Bounds on the energy of partial flattening of PH₄⁺

PH₄⁺ has two equal PH₂ wedges of angle ∠HPH, one opening towards +z in the xz plane and one towards −z in the yz plane. The geometries, and the symmetries whose lowest states are wanted, are (each labelled in its own group):
∠HPH | P–H | state | configuration
109.5° | 1.41 Å | ¹A₁ in C₂v | 4a₁² 2b₁² 2b₂² 5a₁²
130° | 1.41 Å | ¹A₁ in C₂v | 4a₁² 2b₁² 2b₂² 5a₁²
150° | 1.43 Å | ¹A₁ in C₂v | 4a₁² 2b₁² 2b₂² 5a₁²

At each geometry Ĥ is the Coulomb Hamiltonian of 8 electrons (10 more are frozen) in 8 orbitals: the highest occupied orbitals of restricted Hartree–Fock in cc-pVDZ, and the virtual combinations that complete the STO-3G space by largest overlap. Its rounded integrals define a finite-basis problem, not the continuum one. Bound the energy differences, in mEh, from k Lanczos steps on each Hartree–Fock (HF) determinant. Bounds are rounded outwards. Widths are taken from the printed bounds; other table entries, intermediate steps and diagnostics use unrounded values.

As exceptions, Ritz differences, bounds on differences and percentages based on them come from bounds that are already rounded. The percentage after “at least” is rounded down.

Count each spectrum from its own HF energy (−342.785 Eh at 109.5°), so that the first Lanczos element is a₁ = 0. Later diagonal elements are a_k, and off-diagonal ones b_k. β is the second level rounded down, proved by an untimed Cholesky factorization of the whole matrix with its lowest state lifted. Percentages are the largest uncertified weights of excitations.
∠HPH | HF energy | states | second level | β | largest part of b₁² | b₁ | a₂ | b₂
109.5° | 0 | 492 | 78% 5a₁ → 6a₁ | 578 | 8.6% 2b₂² → 3b₂² | 289.38 | 1437.12 | 494.78
130° | 23.66603 | 492 | 88% 5a₁ → 6a₁ | 446 | 8.8% 4a₁ 5a₁ → 6a₁ 7a₁ | 291.95 | 1424.84 | 517.07
150° | 88.18963 | 492 | 90% 5a₁ → 6a₁ | 273 | 9.0% 4a₁ 5a₁ → 6a₁ 7a₁ | 298.25 | 1364.06 | 561.67

The lowest Ritz value U is an upper bound, and Temple's U − σ²/(β − U) a lower one. Lehmann's, the best from the same moments, is the lowest level after adding the diagonal element that makes β an eigenvalue. Take k = 2. At 109.5°, U = 1437.12/2 − √(1437.12²/4 + 289.38²) ≈ −56.08, with the residual σ = 494.78×56.08/√(289.38² + 56.08²) = 94.13, so Temple gives −56.08 − 94.13²/634.08 ≈ −70.1. Lehmann's extra element is 578 + 494.78²/(1437.12 − 578 + 289.38²/578) = 821.8, which gives −68.1. At 150°, U = 1364.06/2 − √(1364.06²/4 + 298.25²) ≈ −62.36, with the residual σ = 561.67×62.36/√(298.25² + 62.36²) = 114.95, so Temple gives −62.36 − 114.95²/335.36 ≈ −101.8. Lehmann's extra element is 273 + 561.67²/(1364.06 − 273 + 298.25²/273) = 495.7, which gives −96.0.

To enclose the difference between 150° and 109.5° (uncertified, 77.80), start from that of the HF energies, add a bound on the first one's correlation energy, and subtract the opposite bound on the second's. The correlation energies shown use Lehmann's bound:
k | ms | correlation, 109.5° | correlation, 150° | Ritz difference (no bound) | Temple | Lehmann | width/difference
1 | 0.9 | [−144.9, 0] | [−325.9, 0] | 88.2 | [−237.8, 233.1] | [−237.8, 233.1] | 6.1
2 | 2 | [−68.1, −56.0] | [−96.0, −62.3] | 81.9 | [42.3, 96.0] | [48.1, 94.0] | 0.59
3 | 2 | [−61.3, −59.9] | [−75.1, −69.0] | 79.09 | [71.2, 80.8] | [72.9, 80.5] | 0.098
4 | 3 | [−60.52, −60.34] | [−71.7, −70.2] | 78.33 | [76.32, 78.56] | [76.82, 78.51] | 0.022
6 | 4 | [−60.405, −60.400] | [−70.87, −70.70] | 77.89 | [77.539, 77.896] | [77.719, 77.895] | 0.0023

Against the uncertified −60.402 and −70.79, the printed upper bounds at k = 4 are off by 0.062 and 0.59, which cancel to 0.528 in their difference. In the enclosure they add, along with Lehmann's 0.118 and 0.91, to 1.68 before its own rounding. The first row to prove that 150° lies above 109.5° is k = 2. Correlation within this space lowers the difference by at least 11%.

∠HPH | largest weights (uncertified) | correlation, k = 6 | above 109.5° | kJ/mol | CCSD(T), kJ/mol
109.5° | 96% RHF | [−60.405, −60.400] | 0 | 0 | 0
130° | 95% RHF | [−62.735, −62.715] | [21.331, 21.357] | [56.00, 56.08] | 55
150° | 94% RHF | [−70.87, −70.70] | [77.719, 77.895] | [204.05, 204.52] | 203.2

No other symmetry of the same spin in this space falls below these bounds. So in this model any path from 109.5° through the 150° geometry climbs at least 204.05 kJ/mol; other paths are not bounded. The last column, uncertified, correlates the valence electrons in all of cc-pVDZ. It agrees to 1% for 150°.